Choosing moments to bound the energy of a C₁₂H₁₂ dianion with one hexagon in the Hubbard model

The neutral parent is C₁₂H₁₂, with the SMILES [CH2]C=Cc1ccccc1C([CH2])=C. Its 12 carbons, numbered in that order, have one π orbital each, and the 12 bonds are 1–2–…–11, 4–9 and 10–12. The Hamiltonian is H = −t Σ hᵢⱼ + U Σ nᵢ↑nᵢ↓, where hᵢⱼ = Σσ (c†ᵢσ cⱼσ + h.c.) hops along a bond. Here t = 1 and U = 3, so energies are in units of t.

E₀ is the lowest energy of this finite lattice model with 14 π electrons. Which of 11 families of constraints raise a lower bound on it most cheaply?

Bounds are rounded outwards (lower ones down, upper ones up), and in the table of candidates, shares between 1.5% and 2% are rounded down. Unless stated otherwise, gaps and percentages come from the printed numbers.

The Hückel levels are ±2.295, ±1.648, ±1.525, ±1, ±0.831 and 0 (twice), so 14 free electrons close a shell below a gap of 0.831, at a total of −14.60. With the interaction, the best determinant found, which breaks spin symmetry with |n↑ − n↓| up to 0.69, gives E₀ ≤ −2.4117, and a Lanczos vector of spin 0 over 627,264 determinants gives E₀ ≤ −3.7561. Their difference, 1.3444, serves as the correlation energy.

A ground state makes the matrix ⟨A†B⟩ positive semidefinite for A, B in any list of operators, and has ⟨A†(Σnᵢ − 14)⟩ = 0, so the least ⟨H⟩ under these conditions is a lower bound. The first list has 1, cᵢσ, nᵢ, nᵢ↑nᵢ↓, cᵢ↑cᵢ↓, the spins Sᵢ and their adjoints. Averaging over spin rotations and the symmetry (11↔12) leaves 413 unknown moments, and the bound is −8.5991. No state has the optimal moments found. They make atom 10 empty, single and double with probabilities p₀ = 0.000, p₁ = 1.000 and p₂ = 0.000, for which Cauchy–Schwarz limits √(⟨h₉,₁₀⟩² + ⟨h₁₀,₁₁⟩² + ⟨h₁₀,₁₂⟩²) to √(8p₁)(√p₀ + √p₂) = 0.00, yet they have √(0.745² + 1.304² + 1.304²) = 1.99.

At atom 4 the equations of motion are
  [c₄↑, H] = −c₃↑ − c₅↑ − c₉↑ + 3n₄↓c₄↑,
  [n₄↓c₄↑, H] = 3n₄↓c₄↑ − (n₄↓c₃↑ − S⁻₄c₃↓ + c†₃↓c₄↑c₄↓) − (n₄↓c₅↑ − S⁻₄c₅↓ + c†₅↓c₄↑c₄↓) − (n₄↓c₉↑ − S⁻₄c₉↓ + c†₉↓c₄↑c₄↓).
They suggest some of these 11 candidates, each taken together with adjoints, spin-rotated images and i ↔ j:
- Hubbard operators: nᵢ↓cᵢ↑ on the 12 atoms
- bond hops: c†ᵢσ cⱼσ′ on the 12 bonds
- spin-dressed electrons: Sᶻᵢcⱼ↑ + S⁻ᵢcⱼ↓ on the 12 bonds
- charge-dressed electrons: nᵢcⱼ↑ on the 12 bonds
- pair-dressed holes: c†ⱼ↓cᵢ↑cᵢ↓ on the 12 bonds
- exchange operators: Sᵢ·Sⱼ on the 12 bonds
- distant spin dressings: Sᶻᵢcₖ↑ + S⁻ᵢcₖ↓ on the 15 pairs i, k two bonds apart
- distant pair dressings: c†ₖ↓cᵢ↑cᵢ↓ on the 15 pairs i, k two bonds apart
- two-site density matrices: ρ ⪰ 0 on the 12 bonds
- three-site density matrices: ρ ⪰ 0 on the 15 connected triples
- stationarity conditions: ⟨[H, A†B]⟩ = 0, true of any eigenstate, for A and B of the form cᵢ↑ or nᵢ↓cᵢ↑

Each round tries every candidate left. The table gives the share of the remaining gap that it closes, and in brackets the moments that it adds. Of those that close at least 2% and a third of the round's largest share, the best per added moment is kept. A row ends when its family is kept, and too large means over 3500 moments. We stop after six rounds. Figures for sets whose bounds aren't printed use unrounded values.

candidate | round 1 | round 2 | round 3 | round 4 | round 5 | round 6
Hubbard operators | 79% (167) | 71% (134)
bond hops | 70% (532) | 56% (510) | 8% (510) | 1% (469) | 0.5% (387) | too large
spin-dressed electrons | 0% (443) | 39% (410) | 55% (610)
charge-dressed electrons | 36% (443) | 17% (410) | 12% (610) | 10% (959) | 11% (796) | too large
pair-dressed holes | 48% (419) | 26% (397) | 11% (597) | 12% (946) | 14% (796) | too large
exchange operators | 0% (256) | 0% (256) | 0% (256) | 0% (256) | 0% (188) | 0% (188)
distant spin dressings | 0% (605) | 10% (605) | 28% (783) | 27% (1243) | 21% (1189)
distant pair dressings | 3% (566) | 7% (566) | 4% (785) | 7% (1226) | 7% (1145) | too large
two-site density matrices | 39% (33)
three-site density matrices | 73% (1000) | 56% (967) | 41% (926) | 30% (776)
stationarity conditions | 0% (221) | 1.6% (210) | 8% (158) | 1.9% (158) | 6% (130) | 6% (130)

round | added | moments | largest block | seconds for the kept set | E₀ ≥ | gap/correlation energy
1 | two-site density matrices | 446 | 22 | 0.2 | −6.7333 | 221%
2 | Hubbard operators | 580 | 22 | 0.4 | −4.6272 | 65%
3 | spin-dressed electrons | 1190 | 44 | 1.7 | −4.1519 | 29%
4 | three-site density matrices | 1966 | 44 | 5.1 | −4.0341 | 21%
5 | distant spin dressings | 3155 | 71 | 21 | −3.9745 | 16%
6 | stationarity conditions | 3285 | 71 | 23 | −3.9623 | 15%

The spin-dressed electrons work together with the two-site density matrices: they raise the bound by under 0.001 in round 1, but by 1.158 in round 2. Once the Hubbard operators are in, the gain from three-site density matrices falls from 1.664 to 0.361. Leaving one family out of the final set multiplies its gap by 1.00 (two-site density matrices), 2.6 (Hubbard operators), 1.74 (spin-dressed electrons), 1.37 (three-site density matrices), 1.27 (distant spin dressings) and 1.06 (stationarity conditions).

Here are some uncertified moments of the optima found, beside the symmetry-averaged trial state's. Some spin correlations are left out.

moment | round 1 | round 2 | round 6 | trial state
⟨n₁⟩ | 1.321 | 1.143 | 1.169 | 1.157
⟨n₂⟩ | 1.138 | 1.161 | 1.120 | 1.104
⟨n₃⟩ | 1.188 | 1.219 | 1.262 | 1.254
⟨n₄⟩ | 1.085 | 1.191 | 1.130 | 1.104
⟨n₅⟩ | 1.054 | 1.162 | 1.131 | 1.110
⟨n₁↑n₁↓⟩ | 0.356 | 0.188 | 0.223 | 0.218
⟨n₂↑n₂↓⟩ | 0.228 | 0.254 | 0.225 | 0.213
⟨n₃↑n₃↓⟩ | 0.225 | 0.275 | 0.326 | 0.322
⟨n₄↑n₄↓⟩ | 0.115 | 0.261 | 0.239 | 0.235
⟨n₅↑n₅↓⟩ | 0.106 | 0.220 | 0.214 | 0.214
⟨h₁₂⟩ | 1.342 | 1.326 | 1.348 | 1.394
⟨h₂₃⟩ | 1.347 | 1.145 | 1.051 | 0.998
⟨h₃₄⟩ | 1.085 | 0.997 | 1.063 | 1.114
⟨h₄₅⟩ | 1.141 | 1.004 | 0.979 | 0.958
⟨h₄₉⟩ | 1.001 | 0.855 | 0.863 | 0.882
⟨S₁·S₂⟩ | – | – | −0.363 | −0.392
⟨S₂·S₃⟩ | – | – | −0.174 | −0.154
⟨S₃·S₄⟩ | – | – | −0.183 | −0.197
⟨S₄·S₅⟩ | – | – | −0.175 | −0.152

The mean occupations per one-electron orbital, each rounded on its own, are:

level | round 1 | round 2 | round 6 | trial state
−2.295 | 1.983 | 1.989 | 1.937 | 1.941
−1.648 | 1.980 | 1.971 | 1.931 | 1.930
−1.525 | 1.983 | 1.958 | 1.916 | 1.910
−1.000 | 1.977 | 1.953 | 1.907 | 1.893
−0.831 | 1.982 | 1.881 | 1.885 | 1.874
0.000 | 1.981 | 1.474 | 1.702 | 1.840
0.831 | 0.073 | 0.556 | 0.400 | 0.242
1.000 | 0.018 | 0.447 | 0.266 | 0.192
1.525 | 0.007 | 0.123 | 0.131 | 0.124
1.648 | 0.033 | 0.116 | 0.137 | 0.131
2.295 | 0.003 | 0.058 | 0.086 | 0.082

With the multipliers checked in interval arithmetic, the families kept give −3.9623 ≤ E₀ ≤ −3.7561. For other values of U, here is the bracket with the first list and Hubbard operators, and the share of it that one more family closes.

U | 1 | 2 | 4 | 8 | 16
E₀ ≤ | −10.602 | −7.001 | −0.807 | 9.221 | 26.507
E₀ ≥ | −10.748 | −7.541 | −2.228 | 7.020 | 23.929
bond hops | 1% | 10% | 11% | 6% | 3%
spin-dressed electrons | 57% | 61% | 57% | 57% | 59%
charge-dressed electrons | 31% | 24% | 23% | 30% | 40%
pair-dressed holes | 14% | 10% | 7% | 5% | 3%
exchange operators | 0% | 0% | 0% | 0% | 0%
distant spin dressings | 44% | 40% | 31% | 27% | 25%
distant pair dressings | 11% | 9% | 6% | 4% | 2%
two-site density matrices | 2% | 9% | 20% | 37% | 56%
three-site density matrices | 36% | 47% | 52% | 60% | 70%
stationarity conditions | 1% | 2% | 2% | 2% | 1%